7 + 1 unequal charges on the sphere S² with the Gaussian core exp(−3r²)

8 classical particles lie on the unit sphere in ℝ³: 7 of kind A with charge q = 1 and 1 of kind B with charge q = 3. A pair at chord distance r has the energy qq′ times exp(−3r²). Enclose the lowest total energy E₀.

Bounds are rounded outwards (lower ones down, upper ones up). Unless stated otherwise, gaps come from the printed bounds.

With t = x·y = 1 − r²/2, two unit charges have f(t) = exp(6t − 6). The zonal polynomials of S² are P₁ = t, P₂ = (3t² − 1)/2, P₃ = (5t³ − 3t)/2, P₄ = (35t⁴ − 30t² + 3)/8, … By the addition theorem, Σ_ij z_i z_j P_k(t_ij) ≥ 0 for any weights z.

First take z = q. Then any h = Σ c_k P_k ≤ f with c₁, c₂, … ≥ 0 gives E₀ ≥ [100c₀ − 16h(1)]/2, as Σq = 10 and Σq² = 16. That is the Delsarte–Yudin problem for M = 25/4 ≈ 6.25 equal particles. If their low multipoles vanished, a particle's partners would have Σ t^j = M⟨t^j⟩ − 1, with the uniform average ⟨t^j⟩, that is −1, 1.0833, −1, 0.25, … The best h of degree m touches f at the nodes t of their Gauss or Radau rule, with weights w, and proves 8 Σ w f. The table uses the unrounded t and w.
m | t (w) | f(t) | lower bound
1 | −4/21 (5.25) | 0.0007905 | 0.033
2 | −1 (1.08), 0.020 (4.17) | 6.144×10⁻⁶, 0.002788 | 0.093
3 | −0.929 (1.25), 0.040 (4) | 9.421×10⁻⁶, 0.003149 | 0.100

A single h touches f at the same t for all pairs, whatever their charges. Instead give pairs of the kinds a and b their own h_ab = c_ab + Σ G_k[a, b] P_k ≤ f. If the matrices G_k are positive semidefinite, each multipole term T_k = ½ Σ_ij q_i q_j G_k[a_i, a_j] P_k(t_ij) is nonnegative, and E is a constant plus Σ_pairs qq′(f − h_ab) + Σ T_k. A certificate of degree 3, checked in interval arithmetic, is
h_AA = 0.024325 + 0.05753 P₁ + 0.05013 P₂ + 0.02182 P₃
h_AB = 0.012939 + 0.02764 P₁ + 0.02111 P₂ + 0.00676 P₃
The lone B has no pair of its own, and G_k[B, B] = 0.01328, 0.00889, 0.0021. The G_k pass an exact positivity test, with determinants 2.9×10⁻⁸, 2.4×10⁻⁸, 1.2×10⁻⁷. The constant is qq′c_ab for each pair, less ½q² Σ_k G_k[a, a] for each particle:
E₀ ≥ 21 × 0.024325 + 21 × 0.012939 − 3.5 × 0.12948 − 4.5 × 0.02427 = 0.220149.

Semidefinite programs give the best certificates. The middle columns are the dual optimum's nearest shell with at least 0.05 partners, as t (partners), and are uncertified.
degree | A around A | A around B | lower bound | seconds
1 | −0.11 (6) | −0.221 (7) | 0.040 | 0.07
2 | 0.153 (4.61) | −0.006 (5.53) | 0.140 | 0.1
3 | 0.28 (3.58) | 0.063 (4.92) | 0.2202 | 0.1
4 | 0.28 (3.58) | 0.063 (4.92) | 0.2202 | 0.2
7 | 0.284 (3.53) | 0.063 (4.9) | 0.2226 | 0.3
14 | 0.285 (3.53) | 0.065 (4.88) | 0.2230 | 0.4

The best of 800 numerical descents (point group Cs) has its nearest pairs in these ranges (up to four in a row).
pairs | t (partners) | energy of all such pairs
A around A | 0.38 to 0.31 (2.29), 0.24 (0.57), 0.16 (0.57), −0.34 (0.57) | 0.17813
A around B | 0.18 (2), 0.07 (2), −0.25 (1), −0.83 (2) | 0.06820
So 0.2230 ≤ E₀ ≤ 0.2464. Relative to the upper bound, the gap is 59% with a single h of degree 3, and with matrices 84% at degree 1, 43% at 2, 11% at 3, 11% at 4, 9.7% at 7 and 9.5% at 14.

From unrounded values, the last gap comes from f − h on AA pairs (28%), f − h on AB pairs (25%), T₇ (20%), T₂ (19%) and other terms, each no larger (8% in all). In the degree-14 certificate, the top eigenvectors of G₁, G₂, …, times the charges, weight a B 1.43, 1.3, 0.85 times as much as an A, against the charge ratio 3.